Adsorbed layer on the stuffed kagome lattice, with a hard core, V₁′, V₂, V₂′, ε_A and ε_B

The infinite stuffed kagome lattice consists of the integer points (x, y), of type A where x and y are both even and B elsewhere, with metric R² = x² + xy + y². Each site has an occupation n = 0 or 1, and H = Σ V nᵢnⱼ, counting each pair once, with couplings labelled by symmetry class. No two particles may form a pair of class 1. A particle also costs ε_A on type A and ε_B on type B. The particles model adatoms on the top (A) and bridge (B) sites of a close-packed layer, ignoring any lower symmetry of the substrate.

class | R² | example | pairs per site
1 | 1 | (0,0) to (1,0), A–B | 3/2
1′ | 1 | (1,0) to (0,1), B–B | 3/2
2 | 3 | (0,0) to (1,1), A–B | 3/2
2′ | 3 | (−1,0) to (0,1), B–B | 3/2

Bound the least energy per site E₀ at each coverage θ from 0 to close packing, for (V₁′, V₂, V₂′, ε_A, ε_B) = (6, 1, −2, 0, 5), (10, 3, 3, 7, 0), (10, −4, 1, 3, 0), (10, 3, 7, 0, 9), (3, 1, −1, 2, 0) and (12, 8, −2, 0, 9).

With spatial averages θ = ⟨n⟩ and P = ⟨nᵢnⱼ⟩, the energy per site is E = (3/2)V₁′P₁′ + (3/2)V₂P₂ + (3/2)V₂′P₂′ + (1/4)ε_A θ_A + (3/4)ε_B θ_B. An inequality that holds in every state of a small cluster can be averaged over all the cluster's symmetry images. That makes it a linear constraint on these moments in any configuration, periodic or not. Below, a, b, c, … are the values on a cluster's sites, in order, and brackets give the classes of their pairs. Coexisting domains of two structures attain the chord between their points (θ, E). Kanamori's method proves a chord to be E₀ by writing E minus the chord as a sum of nonnegative terms. Overall θ = (θ_A + 3θ_B)/4.

For (6, 1, −2, 0, 5), E = (15/4)θ_B + 9P₁′ + (3/2)P₂ − 3P₂′. A search of periodic cells suggests these structures, with moments (θ_A, θ_B, P₁′, P₂, P₂′):
I: the empty lattice; (0, 0, 0, 0, 0); θ = 0, E = 0
II: particles on type A and vacancies on type B; (1, 0, 0, 0, 0); θ = 1/4, E = 0
III: particles only where x − y ≡ 0 mod 3 (12-site √3×√3 cell); (1/3, 1/3, 0, 1/3, 1/3); θ = 1/3, E = 3/4
IV: particles only at (1,0), (0,1), (2,1), (3,1), (1,2), (1,3), with periods (2,2), (−2,4) (12-site √3×√3 cell); (0, 2/3, 1/3, 0, 2/3); θ = 1/2, E = 7/2
V: vacancies on type A and particles on type B; (0, 1, 1, 0, 1); θ = 3/4, E = 39/4

On the pair a (−1,0), b (0,1) [types BB; in class 2′], L₁ = ⟨a(1−b)⟩ = θ_B − P₂′ ≥ 0.
Chord I–II is exact, as E = 3L₁ + (3/4)θ_B + 9P₁′ + (3/2)P₂ ≥ 0.
On the equilateral triangle a (0,0), b (1,0), c (0,1) [types ABB; ab, ac excluded; bc in class 1′], the integer N = a+b+c has ⟨N⟩ = θ_A + 2θ_B and ⟨N²⟩ = θ_A + 2θ_B + 2P₁′, so (N−1)(N−2) ≥ 0 gives L₂ = 1 − θ_A − 2θ_B + P₁′ ≥ 0.
On the rhombus a (0,0), b (1,0), c (0,1), d (1,1) [types ABBB; ab, ac excluded; bc, bd, cd in 1′; ad in 2], N = a+b+c+d has ⟨N⟩ = θ_A + 3θ_B and ⟨N²⟩ = θ_A + 3θ_B + 6P₁′ + 2P₂, so (N−1)(N−2) ≥ 0 gives L₃ = 1 − θ_A − 3θ_B + 3P₁′ + P₂ ≥ 0.
Chord II–III is exact, as E − (9θ − 9/4) = 3L₁ + (3/4)L₂ + (3/2)L₃ + (15/4)P₁′ ≥ 0.
On (0,0), (1,1) [types AB; in class 2], L₄ = ⟨a(1−b)⟩ = θ_A − P₂ ≥ 0.
Chord III–IV is exact, as E − ((33/2)θ − 19/4) = 3L₁ + (21/8)L₂ + (17/8)L₃ + (5/8)L₄ ≥ 0.
Chord IV–V is exact, as E − (25θ − 9) = 3L₁ + 9L₂ + (11/4)θ_A + (3/2)P₂ ≥ 0.
Also 3/4 − θ = (1/4)L₂ + (1/4)(1 − θ_B) + (1/4)(1 − P₁′), so V is close-packed.

So at chemical potential μ the ground state has θ = 1/4 for 0 < μ < 9, θ = 1/3 for 9 < μ < 33/2 and θ = 1/2 for 33/2 < μ < 25. A linear program at fixed θ also bounds E₀, starting from the range that the one-site moments leave each term alone (Fréchet's inequalities). The table gives its bound at the θ of II, III, IV and V as larger clusters are admitted, and the worst gap there, relative to |E| = 39/4 of V.

θ | 1/4 | 1/3 | 1/2 | 3/4 | gap
each term alone (Fréchet) | 0 | 1/8 | 3/8 | 9/2 | 54%
plus L on ≤ 3 sites | 0 | 1/4 | 7/2 | 39/4 | 5.1%
plus L on ≤ 4 sites | 0 | 3/4 | 7/2 | 39/4 | 0

For (10, 3, 3, 7, 0), E = (7/4)θ_A + 15P₁′ + (9/2)P₂ + (9/2)P₂′. The candidates are:
I: θ = 0, E = 0
VI: particles only at (0,1), with periods (2,0), (0,2) (4-site cell); (0, 1/3, 0, 0, 0); θ = 1/4, E = 0
VII: particles only where x ≡ 1 mod 2 (4-site cell); (0, 2/3, 1/3, 0, 1/3); θ = 1/2, E = 13/2
V: θ = 3/4, E = 39/2

Chord I–VI is exact, as E = (7/4)θ_A + 15P₁′ + (9/2)P₂ + (9/2)P₂′ ≥ 0.
On the rhombus a (0,0), b (1,0), c (−1,1), d (0,1) [types ABBB; ab, ac, ad excluded; bd, cd in 1′; bc in 2′], N = a+b+c+d has ⟨N⟩ = θ_A + 3θ_B and ⟨N²⟩ = θ_A + 3θ_B + 4P₁′ + 2P₂′, so (N−1)(N−2) ≥ 0 gives L₅ = 1 − θ_A − 3θ_B + 2P₁′ + P₂′ ≥ 0.
Chord VI–VII is exact, as E − (26θ − 13/2) = 2L₃ + (9/2)L₅ + (7/4)θ_A + (5/2)P₂ ≥ 0.
On the sites of L₁, L₆ = ⟨(1−a)(1−b)⟩ = 1 − 2θ_B + P₂′ ≥ 0.
Chord VII–V is exact, as E − (52θ − 39/2) = 15L₂ + (9/2)L₆ + (15/4)θ_A + (9/2)P₂ ≥ 0.
So θ = 1/4 for 0 < μ < 26 and θ = 1/2 for 26 < μ < 52. At θ = 3/4 the linear program's bound, with Fréchet's inequalities always kept, drops from 39/2 to 123/8 without L₂. No other single L matters there.

For (10, −4, 1, 3, 0), E = (3/4)θ_A + 15P₁′ − 6P₂ + (3/2)P₂′. The candidates are:
I: θ = 0, E = 0
III: θ = 1/3, E = −5/4
VIII: particles only at (0,0), (1,1), (2,1), (1,2), (3,2), (2,3), (3,3), with periods (4,0), (0,4) (16-site 2×2 cell); (1/4, 1/2, 1/4, 1/4, 1/4); θ = 7/16, E = 45/16
VII: θ = 1/2, E = 11/2
V: θ = 3/4, E = 33/2

On the sites of L₄, L₇ = ⟨b(1−a)⟩ = θ_B − P₂ ≥ 0.
On (2,0), (0,1), (1,2) [types ABB; ab, ac in 2; bc in 2′], (b+c−a)(b+c−a−1) ≥ 0 gives L₈ = θ_A − 2P₂ + P₂′ ≥ 0.
Chord I–III is exact, as E + (15/4)θ = (3/16)L₄ + (45/16)L₇ + (3/2)L₈ + 15P₁′ ≥ 0.
Chord III–VIII is exact, as E − (39θ − 57/4) = (27/2)L₂ + (9/2)L₄ + (3/4)L₅ + (3/4)L₈ ≥ 0.
On (−1,0), (0,0), (0,1) [types BAB; ab, bc excluded; ac in 2′], (a+b+c−1)(a+b+c−2) ≥ 0 gives L₉ = 1 − θ_A − 2θ_B + P₂′ ≥ 0.
Chord VIII–VII is exact, as E − (43θ − 16) = (29/2)L₂ + 6L₄ + (1/4)L₅ + (5/4)L₉ ≥ 0.
Chord VII–V is exact, as E − (44θ − 33/2) = 15L₂ + 6L₄ + (1/4)L₆ + (5/4)L₉ ≥ 0.
So θ = 1/3 for −15/4 < μ < 39, θ = 7/16 for 39 < μ < 43 and θ = 1/2 for 43 < μ < 44.

For (10, 3, 7, 0, 9), E = (27/4)θ_B + 15P₁′ + (9/2)P₂ + (21/2)P₂′. The candidates are:
I: θ = 0, E = 0
II: θ = 1/4, E = 0
VII: θ = 1/2, E = 13
V: θ = 3/4, E = 129/4

Chord I–II is exact, as E = (27/4)θ_B + 15P₁′ + (9/2)P₂ + (21/2)P₂′ ≥ 0.
Chord II–VII is exact, as E − (52θ − 13) = (5/2)L₂ + (25/4)L₅ + (17/4)L₉ + (9/2)P₂ ≥ 0.
Chord VII–V is exact, as E − (77θ − 51/2) = 15L₂ + (25/4)L₆ + (17/4)L₉ + (9/2)P₂ ≥ 0.
So θ = 1/4 for 0 < μ < 52 and θ = 1/2 for 52 < μ < 77.

For (3, 1, −1, 2, 0), E = (1/2)θ_A + (9/2)P₁′ + (3/2)P₂ − (3/2)P₂′. The candidates are:
I: θ = 0, E = 0
IX: particles only at (0,1), (3,1), (1,2), with periods (2,2), (−2,4) (12-site √3×√3 cell); (0, 1/3, 0, 0, 1/3); θ = 1/4, E = −1/2
IV: θ = 1/2, E = 1/2
V: θ = 3/4, E = 3

Chord I–IX is exact, as E + 2θ = (3/2)L₁ + θ_A + (9/2)P₁′ + (3/2)P₂ ≥ 0.
Chord IX–IV is exact, as E − (4θ − 3/2) = (3/2)L₁ + (3/2)L₃ + θ_A ≥ 0.
Chord IV–V is exact, as E − (10θ − 9/2) = (3/2)L₁ + (9/2)L₂ + (5/2)θ_A + (3/2)P₂ ≥ 0.
So θ = 1/4 for −2 < μ < 4 and θ = 1/2 for 4 < μ < 10.

For (12, 8, −2, 0, 9), E = (27/4)θ_B + 18P₁′ + 12P₂ − 3P₂′. The candidates are:
I: θ = 0, E = 0
II: θ = 1/4, E = 0
IV: θ = 1/2, E = 17/2
V: θ = 3/4, E = 87/4

Chord I–II is exact, as E = 3L₁ + (15/4)θ_B + 18P₁′ + 12P₂ ≥ 0.
Chord II–IV is exact, as E − (34θ − 17/2) = 3L₁ + (15/4)L₂ + (19/4)L₃ + (29/4)P₂ ≥ 0.
Chord IV–V is exact, as E − (53θ − 18) = 3L₁ + 18L₂ + (19/4)θ_A + 12P₂ ≥ 0.
So θ = 1/4 for 0 < μ < 34 and θ = 1/2 for 34 < μ < 53.

The searches whose results were kept took under 0.01 s, with candidate clusters and inequalities already listed.